The best order of 4 unequal ions in a linear harmonic trap

4 classical particles move on the x axis: 2 of kind A (charge q = 1, trap energy 0.5x²) and 2 of kind B (charge q = 4, trap energy 1.5x²). A pair at distance r adds qq′/r. Find the order in the ground state, and enclose its energy E₀.

Bounds, including the cost of other orders, are rounded outwards (lower ones down, upper ones up), and the closest rival's energy down and its slack up. Percentages come from the printed bounds.

Clusters first. Write each trap energy as kx²/2. The k total 8, so Lagrange's identity bounds the trap energy below by Σ_pairs kk′r²/16, and each pair can be minimized alone.
pair | number | energy | best r | minimum
AA | 1 | (1/16)r² + 1/r | 2 | 0.7500
AB | 4 | (3/16)r² + 4/r | 2.201 | 2.7257
BB | 1 | (9/16)r² + 16/r | 2.423 | 9.9058
So E₀ ≥ 21.55. The sum of a triple's three such pair energies has the minimum (certified as below) ABA 6.730 (×2), BAB 16.554 (×2). Each pair lies in 2 triples, and dividing the total by 2 gives E₀ ≥ 23.28.

In a fixed order each pair energy is convex in x′ − x, so it lies above its tangent at trial positions, a constant force qq′/r². The particles then decouple. With G the net force on one from the others, minimizing kx²/2 − Gx gives E ≥ E_trial − Σ (kx − G)²/(2k) for that whole order. Take BAAB at −1.64, −0.37, 0.37, 1.64. For each later particle, a row gives the distance, the pair energy and the force on that particle.
B₁ | 1.27, 3.14961, 2.48 | 2.01, 1.99005, 0.99 | 3.28, 4.87805, 1.487
A₂ | 0.74, 1.35135, 1.826 | 2.01, 1.99005, 0.99
A₃ | 1.27, 3.14961, 2.48
particle | G | kx | slack
B₁ | −4.957 | −4.92 | 0.00023
A₂ | −0.336 | −0.37 | 0.00058
A₃ | 0.336 | 0.37 | 0.00058
B₄ | 4.957 | 4.92 | 0.00023
The rows' pair energies sum to 10.01771 + 3.3414 + 3.14961, and the trap adds 8.20570. The minimum for BAAB is therefore in [24.7128, 24.7145].

trial for BAAB | lower | upper | gap/E₀
equal spacing 1.1 from −1.65, matched to the equilibrium | 20.1 | 25.2 | 21%
equilibrium rounded to 0.1 | 24.28 | 24.76 | 1.9%
equilibrium rounded to 0.01 | 24.7128 | 24.7145 | 0.0069%
equilibrium rounded to 0.001 | 24.714193 | 24.714239 | 0.00019%
Measured from the final upper bound, the cluster bounds leave 13% and 5.8%.

The closest rival, ABAB, taken at −2.37, −0.95, 0.32, 1.64, has the unbalanced forces −0.001, −0.031, 0.003, 0.01, so it can't go below its energy less its slack, 24.7914 − 0.0002 = 24.7912. Certifying all 4 orders (up to reflection) at their equilibria, in interval arithmetic, took under 0.01 s.
rank | order | spacings | E, at least
1 | BAAB | 1.27, 0.74, 1.27 | 24.714234
2 | ABAB | 1.42, 1.27, 1.32 | 24.7914
3 | ABBA | 1.43, 1.90, 1.43 | 24.999
4 | AABB | 0.87, 1.27, 1.94 | 25.020
The first equilibrium's energy is at most 24.714235. So 24.714234 ≤ E₀ ≤ 24.714235, and the ground state is BAAB. Any inequivalent order costs at least 0.077 more, about 0.31% of E₀.